The 5gφ level of OB¹²⁺ at R = 4 bohr

An electron in ℝ³ has H = −½Δ − 8/r_A − 5/r_B in atomic units, with A and B fixed 4 apart. In ξ = (r_A+r_B)/4 and η = (r_B−r_A)/4, 5gφ has axial angular momentum m = 3, no node in ξ and one node in η. We enclose the 5gφ eigenvalue E.

Bounds are rounded outwards (lower ones down, upper ones up). Gaps and percentages come from the printed numbers, unless stated otherwise.

At R = 0 the level is the 5g state of charge 13, at −169/50. 4fφ and 5gφ never cross, so at large R they end at −2 (n = 4 on A) and −32/25 (n = 5 on A), 5gφ with parabolic numbers n₁ = 0, n₂ = 1.

With E = −(1/8)p², 2r_Ar_B(H−E) splits into
X = −∂(ξ²−1)∂ + 9/(ξ²−1) + p²(ξ²−1) − 52ξ on ξ > 1 and Y = −∂(1−η²)∂ + 9/(1−η²) + p²(1−η²) − 12η on |η| < 1.
Let α be X's lowest eigenvalue, and β Y's second. Both grow with p, and they cancel at the p of 5gφ. So any p and λ with α ≥ λ ≥ −β prove E ≥ −(1/8)p², and the reverse inequalities prove the reverse.

For a lower bound take p = 4.6 and λ = −35.6, and put ν = 52/2p = 130/23 and x = 9.2(ξ−1). Expand in Laguerre functions, f = x^(3/2) e^(−x/2) Σ cₖLₖ⁽³⁾(x), whose squared norms go as the binomials C(k+3,3). X is the diagonal 18.4(k+2) − ν(ν−1) − 52, plus D†D with D = x d/dx + x/2 − 107/23, minus 41.4/(x+18.4). D†D is a sum of squares that link neighbouring k. The last term is −9/4 plus more squares, since f²x/(x+18.4) is the minimum of (f−d)² + xd²/18.4 over a second series d with coefficients dₖ. Dropping the squares that reach k ≥ 3 can only lower X + 35.6. It leaves a diagonal tail ≥ 47.0 and this form, exact in the proof and rounded here:
−8.145c₀² + 41.02c₁² + 286.6c₂² + (3.152c₀ + 4c₁)² + 4(2.152c₁ + 5c₂)² + 2.25(c₀ − d₀)² + 9(c₁ − d₁)² + 22.5(c₂ − d₂)² + 0.4891(d₀ − d₁)² + 2.446(d₁ − d₂)².
Gaussian elimination, here and below on the exact form, gives the pivots 2.74 (d₀), 2.19 (c₀), 11.8 (d₁), 8.26 (c₁), 24.2 (d₂), 175 (c₂). Each negative one counts an eigenvalue under λ, and with no negative pivot, α ≥ −35.6.

On series Σ (2l+1)uₗPₗ⁽³⁾(η) of associated Legendre functions, Y − 35.6 has the form Σ C(l+3,6)[(2l+1)(l²+l−47.6)uₗ² + 12(l+4)(uₗ−uₗ₊₁)² + 21.16(l+4)(l+5)(uₗ−uₗ₊₂)²/(2l+3)]. Dropping the squares that reach l ≥ 10 leaves a tail ≥ 62.4 and this symmetric 7×7 band matrix:
l | diagonal | to l+1 | to l+2 | pivot
3 | −33.54 | −84 | −131.7 | −33.5
4 | −13.29 | −672 | −969.5 | 197
5 | 2509 | −3024 | −4102 | 2431
6 | 20993 | −10080 | −13035 | 7110
7 | 102865 | −27720 | −34503 | 50264
8 | 298920 | −66528 | – | 201575
9 | 845406 | – | – | 763603
With one negative pivot, β ≥ 35.6 and E ≥ −(1/8)(4.6)² ≥ −2.645.

For an upper bound keep every square, but set the coefficients with k ≥ 3 or l ≥ 10 to zero, which can only raise α and β. At p = 4.57, λ = −35.8 and ν = 2600/457, X + 35.8 gives
−8.569c₀² + 38.85c₁² + 279.9c₂² + (3.189c₀ + 4c₁)² + 4(2.189c₁ + 5c₂)² + 10(1.189c₂)² + 2.25(c₀ − d₀)² + 9(c₁ − d₁)² + 22.5(c₂ − d₂)² + 0.4923(d₀ − d₁)² + 2.462(d₁ − d₂)² + 7.385d₂²,
which is about −4.8 at (d₀, c₀, d₁, c₁, d₂, c₂) = (9, 12, −1, −2, 0, 0), so α < −35.8. Y − 35.8 gives Σ C(l+3,6)[(2l+1)(l²+l−47.8)uₗ² + 12(l+4)(uₗ−uₗ₊₁)² + 20.8849(l+4)(l+5)(uₗ−uₗ₊₂)²/(2l+3)]:
l | diagonal | to l+1 | to l+2 | pivot
3 | −36.65 | −84 | −130.0 | −36.6
4 | −38.49 | −672 | −956.9 | 154
5 | 2392 | −3024 | −4048 | 1944
6 | 20592 | −10080 | −12865 | −67.1
7 | 101733 | −27720 | −34055 | 6.80×10⁶
8 | 376402 | −66528 | – | 443270
9 | 1.153×10⁶ | – | – | 1.15×10⁶
With 2 negative pivots, β < 35.8 and E < −2.610.

Keeping N Laguerre and L Legendre terms, and tuning p, gives these bounds on E. The spreads are the distances between the two bounds on α, and on β, at the true p.
N | L | α spread | β spread | lower | upper | gap/(−E) | time
0 | 0 | – | – | −6.18 | none | – | 5 ms
2 | 3 | 0.6 | 12 | −3.59 | −2.56 | 39% | 7 ms
2 | 5 | 0.6 | 2 | −2.76 | −2.62 | 5.3% | 7 ms
3 | 7 | 0.004 | 0.02 | −2.6324 | −2.6312 | 0.046% | 6 ms
4 | 9 | 5×10⁻⁷ | 7×10⁻⁵ | −2.6313367 | −2.6313328 | 0.00015% | 9 ms
4 | 11 | 5×10⁻⁷ | 1×10⁻⁷ | −2.631332966 | −2.631332933 | 1.3×10⁻⁶% | 9 ms
The first row, with no squares, solves 8p + 26/p − 676/p² = 46.25. With long cuts but one whole group of squares omitted, the bound is −4.24 without p²(1−η²) (61% too low), −3.43 without 12(1−η) (30% too low), −2.98 without D†D (13% too low) and −2.658 without the differences of the dₖ (1.0% too low).

Uncertified, the eigenfunctions of X and Y for 5gφ have ⟨ξ⟩ = 1.605, ⟨ξ²⟩ = 2.657, ⟨η⟩ = −0.020 and ⟨η²⟩ = 0.222. So ⟨1/r_A⟩ = (1/2)(1.605 − 0.020)/(2.657 − 0.222) = 0.325, ⟨1/r_B⟩ = (1/2)(1.605 + 0.020)/(2.657 − 0.222) = 0.334. Their unrounded values give ⟨−½Δ⟩ = 1.64 and, by the virial theorem, dE/dR = 0.25.

Changing the number of η nodes from 1, cuts that reach a gap of 0.01% before rounding give:
level | ξ, η nodes | p | N | L | E
4fφ | 0, 0 | 5.0 | 3 | 8 | [−3.1719, −3.1717]
5gφ | 0, 1 | 4.6 | 4 | 8 | [−2.6314, −2.6313]
6hφ | 0, 2 | 4.2 | 4 | 8 | [−2.2214, −2.2211]
7iφ | 0, 3 | 3.8 | 4 | 9 | [−1.7664, −1.7661]
8kφ | 0, 4 | 3.3 | 5 | 9 | [−1.3752, −1.3750]